Forces and potentials from energy bounds for ¹A₁g, ³T₁u and ¹T₁u in H₈⁶⁺ (cube, R = 1.25 bohr)

Two electrons move in the continuum around fixed nuclei: H(1), H(2), H(3) and H(4) go round the base of a cube of edge R, and H(5), H(6), H(7) and H(8) lie above them in that order, where R = 1.25. In atomic units Ĥ = h₁ + h₂ + 1/r₁₂, with h = −∇²/2 − 1/r_H(1) − 1/r_H(2) − 1/r_H(3) − 1/r_H(4) − 1/r_H(5) − 1/r_H(6) − 1/r_H(7) − 1/r_H(8). Energies omit the nuclear repulsion, 12·1/1.25 + 12·1/1.7678 + 4·1/2.1651 ≈ 18.236. The point group is Oh, with H(1) at (0.63, −0.63, 0.63) and the others placed by symmetry. In each of the sectors ¹A₁g (totally symmetric), ³T₁u (transforming like z) and ¹T₁u, the levels are E₀ ≤ E₁ ≤ …, with each multiplet counted once. What does an enclosure of E₀ prove about the exact state?

Bounds are rounded outwards (lower ones and ρ down, upper ones up), and the factor 2λ + 2c − s is rounded up. Relative widths come from the printed numbers.

Certified lower bounds on the levels of h include −5.879 (1a₁g), −4.516 (1t₁u), −3.264 (1t₂g), −3.111 (2a₁g) and −2.371 (2t₁u). Their sums bound the levels of Ĥ, as the repulsion is positive. Bazley's projection, 1/r₁₂ ≥ (Q r₁₂ Q)⁻¹ with Q spanned by the pairs of 21 orbitals, restores part of it:

sector | some low configurations without repulsion | Bazley's E₀ ≥ | Bazley's E₁ ≥
¹A₁g | (1a₁g)² −11.758, (1t₁u)² −9.032, 1a₁g 2a₁g −8.990 | −10.928 | −8.406
³T₁u | 1a₁g 1t₁u −10.395, 1a₁g 2t₁u −8.250, 1t₁u 1t₂g −7.780 | −9.798 | −7.969
¹T₁u | 1a₁g 1t₁u −10.395, 1a₁g 2t₁u −8.250, 1t₁u 1t₂g −7.780 | −9.573 | −7.969

A normalized ψ of K correlated Gaussians has λ = ⟨Ĥ⟩ and r = (Ĥ − λ)ψ. Even with half its kinetic energy, h is certified to stay above −6.7. So with T the electrons' kinetic energy and any s > 0, Ĥ + c ≥ (T + s)/2 for c = 13.4 + s/2. Given ρ ≤ E₁ and μ ≥ ⟨r|(Ĥ + c)⁻¹|r⟩, the weighted Temple inequality bounds λ − E₀ by ε = μ(ρ + c)/(ρ − λ). Where Bazley's bound on E₀ is closer, ε is the distance to that. The part χ of ψ orthogonal to the exact state lies above ρ and has ⟨χ|Ĥ − E₀|χ⟩ ≤ ε, so ‖χ‖² ≤ b = ε/(ρ − λ) and ⟨χ|T|χ⟩ ≤ τ = 2ε + (2λ + 2c − s)b. By hydrogen's inequality ⟨χ|1/r|χ⟩ ≤ ‖χ‖‖∇χ‖, its 1/r₁₂ is at most √(bτ), and its Σ1/r over both electrons twice that. For an operator A ≥ 0, √⟨A⟩ obeys the triangle inequality, so the exact mean lies between the two values (√⟨ψ|A|ψ⟩ ± √⟨χ|A|χ⟩)², once the larger is divided by 1 − b. Each step is rounded outwards, with μ covering the rounding of λ, and each ± has one more unit in its last digit for the rounding of the root before it. Each Σ1/r is averaged over equivalent centres.

¹A₁g has ρ = −8.406, s = 2 and c = 14.4. Some smaller bases give:

K | λ | μ | ε | b | τ | √(T in ψ) ± √τ | exact T
4 | −10.8884 | 0.0105 | 0.0254 | 0.0103 | 0.103 | 1.433 ± 0.322 | [1.2, 3.2]
8 | −10.89148 | 0.00211 | 0.00509 | 0.00205 | 0.0205 | 1.434 ± 0.145 | [1.66, 2.50]
16 | −10.892260 | 0.000279 | 0.000673 | 0.000271 | 0.00271 | 1.4344 ± 0.0522 | [1.91, 2.22]

At K = 32 (37 s), λ = −10.8923542 and μ = 2.48×10⁻⁵. Rounding up, ε = 0.0000598, b = 0.0000598/2.4863542 = 2.41×10⁻⁵, τ = 2·0.0000598 + 5.02·2.41×10⁻⁵ = 0.000241 and √(bτ) = 7.63×10⁻⁵.

A | mean in ψ | its root ± √(bound in χ) | exact mean | relative width
T | 2.05763 | 1.4344 ± 0.0157 | [2.012, 2.103] | 4.4%
1/r₁₂ | 0.804935 | 0.89718 ± 0.00875 | [0.789, 0.821] | 4.0%
Σ1/r_H(1) | 1.71937 | 1.3112 ± 0.0125 | [1.686, 1.753] | 3.9%

³T₁u has ρ = −7.969, s = 2 and c = 14.4. Some smaller bases give:

K | λ | μ | ε | b | τ | √(T in ψ) ± √τ | exact T
8 | −9.7787 | 0.00615 | 0.0193 | 0.0107 | 0.117 | 1.676 ± 0.344 | [1.7, 4.2]
16 | −9.78095 | 0.000906 | 0.00322 | 0.00178 | 0.0194 | 1.676 ± 0.141 | [2.35, 3.31]
32 | −9.781247 | 0.000136 | 0.000483 | 0.000267 | 0.00290 | 1.6765 ± 0.0540 | [2.63, 3.00]

At K = 64 (51 s), λ = −9.7812903 and μ = 2.46×10⁻⁵. Rounding up, ε = 0.0000873, b = 0.0000873/1.8122903 = 4.82×10⁻⁵, τ = 2·0.0000873 + 7.24·4.82×10⁻⁵ = 0.000524 and √(bτ) = 0.000159.

A | mean in ψ | its root ± √(bound in χ) | exact mean | relative width
T | 2.81078 | 1.6765 ± 0.0230 | [2.73, 2.89] | 5.7%
1/r₁₂ | 0.59536 | 0.7716 ± 0.0128 | [0.575, 0.616] | 6.9%
Σ1/r_H(1) | 1.64843 | 1.2839 ± 0.0180 | [1.602, 1.696] | 5.7%

¹T₁u has ρ = −7.969, s = 2 and c = 14.4. Some smaller bases give:

K | λ | μ | ε | b | τ | √(T in ψ) ± √τ | exact T
8 | −9.5075 | 0.00723 | 0.0303 | 0.0197 | 0.215 | 1.652 ± 0.465 | [1.4, 4.6]
16 | −9.51005 | 0.00127 | 0.00530 | 0.00344 | 0.0374 | 1.653 ± 0.195 | [2.1, 3.5]
32 | −9.510459 | 0.000204 | 0.000852 | 0.000553 | 0.00601 | 1.6525 ± 0.0777 | [2.47, 3.00]

At K = 64 (48 s), λ = −9.510522 and μ = 4.68×10⁻⁵. Rounding up, ε = 0.000196, b = 0.000196/1.541522 = 0.000128, τ = 2·0.000196 + 7.78·0.000128 = 0.00139 and √(bτ) = 0.000422.

A | mean in ψ | its root ± √(bound in χ) | exact mean | relative width
T | 2.73103 | 1.6526 ± 0.0374 | [2.60, 2.86] | 9.5%
1/r₁₂ | 0.81466 | 0.9026 ± 0.0207 | [0.777, 0.853] | 9.3%
Σ1/r_H(1) | 1.63203 | 1.2775 ± 0.0292 | [1.55, 1.71] | 9.8%

The total energy E is E₀ ∈ [λ − ε, λ] plus the centres' own [18.2357, 18.2358]. The virial theorem gives the force on a uniform stretch, −R dE/dR = E + ⟨T⟩:

state | E | E + ⟨T⟩ | dE/dR | the frame tends to
¹A₁g | [7.3432, 7.3435] | [9.3552, 9.4465] | [−7.558, −7.484] | expand
³T₁u | [8.4543, 8.4546] | [11.1843, 11.3446] | [−9.08, −8.94] | expand
¹T₁u | [8.7249, 8.7253] | [11.3249, 11.5853] | [−9.27, −9.05] | expand

The exact means are ordered (with overlapping ones in braces) as follows.
T: ¹A₁g < {¹T₁u, ³T₁u}
1/r₁₂: ³T₁u < {¹T₁u, ¹A₁g}
Σ1/r_H(1): {¹T₁u, ³T₁u, ¹A₁g}